Free energy of the Ising antiferromagnet on the deltoidal trihexagonal lattice

The infinite deltoidal trihexagonal lattice has sites A to F in each cell (x,y). The bonds are A–B, A–C, A–F(0,−1), B–D(−1,0), B–E, B–E(0,−1), C–D, C–E, C–E(1,−1), D–F, E–F, E–F(−1,0) and their translates, where a bare letter means cell 0. Each site has a spin + or −, and δᵢⱼ is 1 for equal spins and 0 otherwise. The Boltzmann weight has a factor (2/3)^δᵢⱼ for each bond. Up to a shift of the energy's zero, that is H = −ΣJσᵢσⱼ with βJ = −0.203. Z sums these weights on a box of N sites with free boundaries. Bound p = lim (ln Z)/N, which is −βf per site.

Bounds are rounded outwards (lower ones down, upper ones up). Gaps and percentages come from the printed numbers.

The best product state found is uniform. By Gibbs–Bogoliubov, p is at least any state's entropy plus its mean log weight, here ln 2 + ln(2/3), so p ≥ 0.2876.

Order the sites by y, then x, then letter, and write the weight as a product of one factor W per site, which depends on that site and on a few earlier ones, its shield. Summing over the last site turns its W into a number R(shield), and so on backwards, so each site multiplies Z by between min R and max R. Moving a positive factor from some sites in one W to their translates in another leaves p unchanged, and can make R more even. Each site is numbered 0, and its shield 1, 2, … is the first k of its list, but always includes those before the semicolon, with which it interacts.
A: F(0,−1); E(1,−1), D(−1,0), E(0,−1), F(−1,0), F(1,−1), E(2,−1), E(−1,0), E(3,−1), E(−2,0)
B: A, D(−1,0), E(0,−1); F(−1,0), E(1,−1), E(−1,0), E(2,−1), F(1,−1), E(3,−1), E(−2,0)
C: A, E(1,−1); F(−1,0), B, F(1,−1), E(2,−1), E(−1,0), E(3,−1), F(2,−1), E(−2,0)
D: C; E(1,−1), F(−1,0), B, F(1,−1), E(2,−1), E(3,−1), E(−1,0), F(2,−1), E(4,−1)
E: C, B, F(−1,0); D, E(−1,0), E(2,−1), E(1,−1), F(1,−1), E(−2,0), E(3,−1)
F: E, D; E(2,−1), E(1,−1), F(1,−1), E(3,−1), F(2,−1), F(−1,0), E(−1,0), E(4,−1)
Shield states are listed up to reversing all spins.

With nothing moved, only the sites that interact with site 0 matter.
A: W = (2/3)^δ₀₁, and R = 2/3 + 1 = 5/3 always.
B: W = (2/3)^(δ₀₁ + δ₀₂ + δ₀₃), so R(+++) = 8/27 + 1 = 35/27, R(++−) = R(+−+) = R(+−−) = 4/9 + 2/3 = 10/9.
C: W = (2/3)^(δ₀₁ + δ₀₂), so R(++) = 4/9 + 1 = 13/9, R(+−) = 2×2/3 = 4/3.
D: W = (2/3)^δ₀₁, and R = 2/3 + 1 = 5/3 always.
E: W = (2/3)^(δ₀₁ + δ₀₂ + δ₀₃), so R(+++) = 8/27 + 1 = 35/27, R(++−) = R(+−+) = R(+−−) = 4/9 + 2/3 = 10/9.
F: W = (2/3)^(δ₀₁ + δ₀₂), so R(++) = 4/9 + 1 = 13/9, R(+−) = 2×2/3 = 4/3.
Hence 5/3 × 10/9 × 4/3 × 5/3 × 10/9 × 4/3 ≤ e^(6p) ≤ 5/3 × 35/27 × 13/9 × 5/3 × 35/27 × 13/9, and 0.301 ≤ p ≤ 0.380.

At k = 2, move factors from 1,2 of C to 0,2 of A.
A: W = (2/3)^δ₀₁ · (10/9)^δ₀₂, so R(++) = 20/27 + 1 = 47/27, R(+−) = 2/3 + 10/9 = 16/9.
B: W = (2/3)^(δ₀₁ + δ₀₂ + δ₀₃), so R(+++) = 8/27 + 1 = 35/27, R(++−) = R(+−+) = R(+−−) = 4/9 + 2/3 = 10/9.
C: W = (2/3)^(δ₀₁ + δ₀₂) · (9/10)^δ₁₂, so R(++) = 2/5 + 9/10 = 13/10, R(+−) = 2×2/3 = 4/3.
D: W = (2/3)^δ₀₁, and R = 2/3 + 1 = 5/3 always.
E: W = (2/3)^(δ₀₁ + δ₀₂ + δ₀₃), so R(+++) = 8/27 + 1 = 35/27, R(++−) = R(+−+) = R(+−−) = 4/9 + 2/3 = 10/9.
F: W = (2/3)^(δ₀₁ + δ₀₂), so R(++) = 4/9 + 1 = 13/9, R(+−) = 2×2/3 = 4/3.
Hence 47/27 × 10/9 × 13/10 × 5/3 × 10/9 × 4/3 ≤ e^(6p) ≤ 16/9 × 35/27 × 4/3 × 5/3 × 35/27 × 13/9, and 0.304 ≤ p ≤ 0.377.

At k = 4, move factors from 1,2 of B to 0,3 of A; 1,3 of B to 0,4 of A; 2,3 of B to 0,2 of D; 1,2 of C to 0,2 of A; 1,4 of C to 1,0 of B; 2,3 of E to 0,4 of B; 1,2 of E to 0,4 of C; 1,3 of E to 0,3 of C and 1,2 of F to 0,4 of E.
A: W = (2/3)^δ₀₁ · (13/12)^(δ₀₂ + δ₀₃ + δ₀₄), so R(++++) = 0.848 + 1 = 1.848, R(+++−) = R(++−+) = R(+−++) = 0.7824 + 1.0833 ≈ 1.866, R(++−−) = R(+−+−) = R(+−−+) = 0.722 + 1.174 = 1.896, R(+−−−) = 0.667 + 1.271 = 1.938.
B: W = (2/3)^(δ₀₁ + δ₀₂ + δ₀₃) · (12/13)^(δ₁₂ + δ₁₃) · (13/14)^δ₂₃ · (31/32)^δ₀₁ · (17/16)^δ₀₄, so R(++++) = 0.2413 + 0.7912 ≈ 1.033, R(+++−) = 0.227 + 0.841 = 1.068, R(++−+) = R(+−++) = 0.4223 + 0.6154 ≈ 1.038, R(++−−) = R(+−+−) = 0.397 + 0.654 = 1.051, R(+−−+) = 0.637 + 0.413 = 1.050, R(+−−−) = 0.600 + 0.438 = 1.038.
C: W = (2/3)^(δ₀₁ + δ₀₂) · (12/13)^δ₁₂ · (32/31)^δ₁₄ · (12/11)^(δ₀₃ + δ₀₄), so R(++++) = 0.504 + 0.953 = 1.457, R(+++−) = R(+−+−) = 0.448 + 1.007 = 1.455, R(++−+) = R(+−−+) = 0.462 + 1.039 = 1.501, R(++−−) = 0.410 + 1.099 = 1.509, R(+−++) = 0.819 + 0.688 = 1.507, R(+−−−) = 0.667 + 0.793 = 1.460.
D: W = (2/3)^δ₀₁ · (14/13)^δ₀₂, so R(+−++) = R(+−+−) = R(+−−+) = R(+−−−) = 2/3 + 14/13 = 68/39, and otherwise R = 67/39.
E: W = (2/3)^(δ₀₁ + δ₀₂ + δ₀₃) · (16/17)^δ₂₃ · (11/12)^(δ₁₂ + δ₁₃) · (13/12)^δ₀₄, so R(++++) = 0.254 + 0.791 = 1.045, R(+++−) = 0.234 + 0.857 = 1.091, R(++−+) = R(+−++) = 0.441 + 0.611 = 1.052, R(++−−) = R(+−+−) = 0.407 + 0.662 = 1.069, R(+−−+) = 0.680 + 0.418 = 1.098, R(+−−−) = 0.6275 + 0.4532 ≈ 1.081.
F: W = (2/3)^(δ₀₁ + δ₀₂) · (12/13)^δ₁₂, and R = 16/39 + 12/13 = 4/3 always.
Hence, rounding outwards, 1.847 × 1.032 × 1.454 × 67/39 × 1.044 × 4/3 ≤ e^(6p) ≤ 1.939 × 1.068 × 1.509 × 68/39 × 1.099 × 4/3, and 0.315 ≤ p ≤ 0.347.

Next, arbitrary moved factors are optimized for each side separately, the lower one by a local search. The upper bound is then the Markov entropy decomposition, which replaces the entropy per site by that of a site given its shield. Gaps are relative to Δ = p − 0.2877, the gain over uniformly random states, which is 0.0426 at the midpoint of the best bounds.
k | shield states | p ≥ | p ≤ | gap/Δ | time
1 | 14 | 0.301 | 0.380 | 185% | 0.05 s
2 | 16 | 0.307 | 0.362 | 129% | 0.06 s
3 | 24 | 0.308 | 0.353 | 106% | 0.07 s
4 | 48 | 0.325 | 0.336 | 26% | 0.09 s
6 | 192 | 0.3297 | 0.3309 | 2.8% | 0.1 s
8 | 768 | 0.33022 | 0.33033 | 0.26% | 0.5 s
10 | 3,072 | 0.330253 | 0.330292 | 0.092% | 15 s

The Bethe approximation, 0.3285, lies 4.1% of Δ below the best lower bound. At k = 6, the upper bound is 0.380 with nothing moved, no better with one-site factors, 0.3310 with pairs, no better with triples and 0.3309 with four-site factors, as with all factors.

The local distribution that attains the k = 10 upper bound has, uncertified, ⟨δᵢⱼ⟩ = 0.391, against 0.500 in the product state. With the weight (2/3)^(δᵢⱼ) changed to w^(δᵢⱼ), w = 200/303 gives p ≤ 0.322544 and w = 101/150 gives p ≤ 0.338102. As p is convex in ln w, with slope 2⟨δᵢⱼ⟩, chords to p ≥ 0.330253 prove 0.3873 ≤ ⟨δᵢⱼ⟩ ≤ 0.3945, averaged over bonds. For the entropy s = p − 2⟨δᵢⱼ⟩ ln(2/3) that means 0.6443 ≤ s ≤ 0.6503, out of ln 2 = 0.693.